Young-diagram inequalities for an SU(3) strip with three sites, two triangles and one square per cell

For each n ∈ ℤ, the sites aₙ, bₙ and cₙ have three states (colours), P swaps two sites, and

H = Σₙ [2 [P(aₙ, cₙ) + P(aₙ, aₙ₊₁)] + 3 [P(aₙ, bₙ₊₁) + P(bₙ, aₙ₊₁)] + 4 [P(bₙ, cₙ₊₁) + P(cₙ, bₙ₊₁)]].

Bound the ground-state energy per cell, e, in exact rationals.

Bounds are rounded outwards (lower ones down, upper ones up). The gap and percentages come from the printed bounds.

Averaged over n, let x = ⟨P(aₙ, cₙ)⟩, y = ⟨P(aₙ, aₙ₊₁)⟩, z = ⟨P(aₙ, bₙ₊₁) + P(bₙ, aₙ₊₁)⟩/2 and u = ⟨P(bₙ, cₙ₊₁) + P(cₙ, bₙ₊₁)⟩/2, so that e = 2x + 2y + 6z + 8u. A block here is two groups of sites, with one coupling inside each and one between them. The sum P(A) of all swaps in a group equals Σ(column − row) over the boxes of its Young diagram, which has at most three rows and is written by row lengths. The swaps across are P(A; B) = P(A ∪ B) − P(A) − P(B), and α⊗β → γ gives the diagrams of A, B and A ∪ B. A block's lowest level, averaged over its images under the lattice's symmetries, is a linear inequality on the means, and a linear program combines these.

Single bonds give x ≥ −1, y ≥ −1, z ≥ −1 and u ≥ −1, so e ≥ −2 − 2 − 6 − 8 = −18. Such blocks of three gain nothing in x, y, z and u alone.

Blocks of four sites:
- P(b₁, a₂, b₃; c₂) is least for [21]⊗[1] → [211], at −2 − 0 = −2, so x + 2u ≥ −2 (the last optimum had −3).
- P(a₁, a₃; a₂, b₂) is least for [11]⊗[2] → [211], at −2 + 1 − 1 = −2, tied with [2]⊗[11] → [211] and [2]⊗[2] → [22], so y + z ≥ −1 (was −2).
- P(b₁, b₃; a₂, c₂) is least for [11]⊗[2] → [211], at −2 + 1 − 1 = −2, tied with [2]⊗[11] → [211] and [2]⊗[2] → [22], so z + u ≥ −1 (was −2).
Then e = 2(x + 2u) + 2(y + z) + 4(z + u) ≥ −4 − 2 − 4 = −10. An optimal point is x = −1, y = −1/2, z = −1/2, u = −1/2. Such blocks of five or six gain nothing in x, y, z and u alone.

Bring in the uncoupled p = ⟨P(bₙ, bₙ₊₂)⟩, which must cancel in the end:
- P(a₁, b₁, c₂, a₃, b₃; a₂) is least for [32]⊗[1] → [321], at 0 − 2 = −2, tied with [41]⊗[1] → [411], so x + 2y + 2z ≥ −2 (was −3).
- P(b₁, a₂, c₂, b₃) is least in [211], at −1 − 2 + 1 = −2, so x + 2z + 2u + p ≥ −2.
- 2P(b₁, b₃; c₂) − P(b₁, b₃) is least for [11]⊗[1] → [111], at 2(−3 + 1) − (−1) = −3, tied with [2]⊗[1] → [21], so 4u − p ≥ −3.
Then e = (x + 2y + 2z) + (x + 2z + 2u + p) + 2(z + u) + (4u − p) ≥ −2 − 2 − 2 − 3 = −9. An optimal point is x = 0, y = −3/4, z = −1/4, u = −3/4, p = 0.

All two-group blocks of up to six among nine consecutive sites (ordered a₁, b₁, c₁, a₂, …), with 18 unknowns, stay at −9. The uncoupled p was picked with hindsight, by trying subsets of the means in this program's certificate.

From above, take products of antisymmetrized blocks. A swap is −1 inside one, and between blocks its mean is the chance of equal colours. Periods of 1, 2, 3 and 4 cells were searched.
- Single sites, repeated every two cells: give colour 1 to a₁, b₁, colour 2 to c₁, a₂ and colour 3 to b₂, c₂. Then x = 0, y = 0, z = 0 and u = 0, so e ≤ 0.
- Pairs, repeated every two cells: antisymmetrize c₁b₂ in colours {1, 2} and a₂c₂ in colours {1, 2}; give colour 3 to a₁, b₁. Then x = (0 − 1)/2 = −1/2, y = 0, z = 0 and u = (−1 + 2×0 + 1/2)/4 = −1/8, so e ≤ −2.
- Up to three sites, repeated every cell: antisymmetrize a₁c₁b₂ in a singlet. Then x = −1, y = 1/3, z = (1/3 − 1)/2 = −1/3 and u = (−1 + 1/3)/2 = −1/3, so e ≤ −6.

Numerically, weighted clusters of 9 sites certify e ≥ −8.657 (1 s for the best cluster tried), and a matrix-product state of bond dimension 32 certifies e ≤ −6.954 (6 s). The gap between the rational bounds −9 and −6 is 3.00, about 23% of the best upper bound's depth below the infinite-temperature energy of 6.

The matrix-product state has x = −0.945, y = 0.058, z = −0.343, u = −0.391 and p = 0.708 (uncertified).

With coupling J on the u bonds, e = 2x + 2y + 6z + 2Ju. Keep to coupled pairs. Other blocks then matter too:
- P(b₁, c₂, b₃; a₂) is least for [21]⊗[1] → [211], at −2 − 0 = −2, so x + 2z ≥ −2.

J | optimal x, y, z, u | e ≥
0 to 1 | 0, 0, −1, 0 | −6
1 to 3 | −1, 0, −1/2, −1/2 | −5 − J
3 to 12 | 0, −1, 0, −1 | −2 − 2J